Second-order bounds on the number of promoted electrons in krypton difluoride

Krypton difluoride, KrF₂, is linear, in the order F–Kr–F along z. It has F–Kr = 1.91 Å. Ĥ is the Coulomb Hamiltonian of 10 electrons (44 more are frozen) in 10 orbitals: 2πg⁴ 4πu⁴ 8σg² of Hartree–Fock (RHF) in cc-pVDZ, and the span of their 5 most occupied MP2 natural virtuals. Its rounded integrals define a finite-basis problem, not the continuum one. Energies are in Eh, with totals counted from E(RHF) = −2950.573 Eh. The Fock levels are 2πg −0.632 (100% on F), 4πu −0.571 (60% on F), 8σg −0.515 (97% on F), 6σu 0.096, 3πg 1.189 and 5πu 1.432. Percentages are uncertified weights of orbitals on sets of like atoms and, below, of vectors in excitations i → a of the RHF determinant (only the largest are listed).

ψ is the lowest of 2584 ¹Ag states (in D₂h), and A is the number of promoted electrons, the total occupation of the orbitals that RHF leaves empty. Operators are projected on these states. Enclose ⟨A⟩ in ψ with a width quadratic in the error of the trial states φ: the normalized Møller–Plesset wavefunctions through a given order. A sharp floor under the second level may be used. Bounds are rounded outwards. Widths are taken from the printed bounds; other table entries, intermediate steps and diagnostics use unrounded values.

As exceptions, shares of the width and ratios quoted in the text come from the printed numbers. The bound s on the sine of φ's angle to ψ is rounded up.

The one-electron matrix of A has the rounded eigenvalues 0 (×5), 1 (×5). Filling the unrounded ones from either end with 5 pairs gives A₋ = 0 ≤ A ≤ A₊ = 10. The second ¹Ag level (71% 4πu² → 6σu²), rounded down, is β = 0.430. A verified Cholesky factorization of Ĥ − β plus a rank-one term proves that only ψ lies below it (this step needs the whole matrix, and is not timed below). Let E and a be the means in φ, r = (Ĥ − E)φ, σ = ‖r‖ and f = (A − a)φ. By Temple and Eckart, the sine of φ's angle to ψ is at most s = σ/√(σ² + (β − E)²).

For x ⊥ φ, subtracting [Ĥ, |x⟩⟨φ| − |φ⟩⟨x|] from A leaves ⟨A⟩ unchanged since ψ is an eigenstate (the hypervirial theorem). In φ, the mean becomes a′ = a − 2⟨r, x⟩ and the spread ρ = ‖f − Kx‖, where K is Ĥ − E projected off φ. Splitting ψ along and across φ then puts ⟨A⟩ between a′ ∓ 2sρ + s²(A∓ − a′ ∓ 2σ‖x‖), and solving Kx ≈ f removes the term linear in s.

Order 3 has E = −0.1163 and σ = 0.01092, so s = 0.01092/√(0.01092² + 0.5463²) ≈ 0.0200. It has a = 0.11504, ‖f‖ = 0.4746 and ⟨r, f⟩ = −0.00159. On f, K has mean 2.0108 and root mean square 2.3128, so the best multiple is x = (2.0108/2.3128²) f = 0.376 f, with ρ = 0.4746×√(1 − (2.0108/2.3128)²) ≈ 0.23. With x minimizing ρ among m vectors f, Kf, …:
m | ms | ρ | ‖x‖ | a′ | 2sρ | lower | upper
0 | – | 0.475 | 0 | 0.11504 | 0.0190 | 0.096 | 0.138
1 | 15 | 0.235 | 0.178 | 0.11623 | 0.00937 | 0.106 | 0.130
2 | 30 | 0.117 | 0.325 | 0.11746 | 0.00468 | 0.112 | 0.127
4 | 50 | 0.0388 | 0.398 | 0.11804 | 0.00155 | 0.1164 | 0.1236
8 | 76 | 0.00503 | 0.412 | 0.11824 | 0.000201 | 0.1179 | 0.1224
16 | 120 | 0.000221 | 0.412 | 0.11825 | 8.84×10⁻⁶ | 0.1181 | 0.1223

At m = 8 the bounds are 0.11824 − 0.000201 − 0.000399×(0.12 + 0.0090) and 0.11824 + 0.000201 + 0.000399×(9.88 + 0.0090). The two terms in ρ are then 8.9% of the width, against 90% at m = 0. The last x is 89% 8σg² → 6σu² and 4.1% RHF, and its largest contributions to a′ − a are 0.0019 (8σg² → 6σu²) and 0.00034 (2πg 4πu 8σg² → 6σu² 3πg 5πu).

Diagonalization gives 0.118330, from which these errors are counted. Each row uses the first m within 15% of its best width, and the last column divides its width by 0.118, the distance from RHF's 0 to the uncertified true 0.118 (A₋ or A₊ marks a bound no better than that):
φ | dimension | σ | s | error of a | of the last a′ | width at m = 0 | m used | lower | upper | relative width
RHF | 1 | 0.555 | 0.791 | −0.12 | −0.12 | 6.3 | 0 | A₋ | 6.3 | 53
order 1 | 62 | 0.182 | 0.320 | −0.022 | −0.0084 | 1.4 | 4 | A₋ | 1.2 | 10
order 2 | 900 | 0.0405 | 0.0740 | −0.0096 | −0.00069 | 0.21 | 8 | 0.115 | 0.173 | 0.49
order 3 | 2302 | 0.0109 | 0.0200 | −0.0033 | −8.1×10⁻⁵ | 0.042 | 8 | 0.1179 | 0.1224 | 0.038
order 4 | 2579 | 0.00395 | 0.00723 | −0.00089 | −1.0×10⁻⁵ | 0.015 | 16 | 0.11830 | 0.11884 | 0.0046
order 6 | 2584 | 0.000549 | 0.00101 | −6.5×10⁻⁵ | −3.0×10⁻⁷ | 0.0021 | 16 | 0.118328 | 0.118340 | 0.00010

For RHF the commutator gains less than 15%. From order 1 to order 6, s falls 320-fold, the plain width 670-fold and the corrected one 100000-fold. Every other configuration has A ≥ 1, so the RHF determinant has a weight of at least 0.881660 in ψ. The largest changes of occupation from RHF are 2πg −0.021, 4πu −0.020, 8σg −0.078, 6σu +0.079 and 3πg +0.022 (uncertified).

Changing F–Kr from 1.91 Å, with new orbitals, order 6 gives:
F–Kr | RHF | range | s | m | ρ | a′ | lower | upper
1.70 Å | 0 | [0, 10] | 0.00034 | 16 | 1.3×10⁻⁵ | 0.0729431 | 0.0729430 | 0.0729442
2.20 Å | 0 | [0, 10] | 0.0058 | 32 | 3.7×10⁻⁸ | 0.30650 | 0.30649 | 0.30683

So ⟨A⟩ rises at each step from 1.70 Å to 2.20 Å.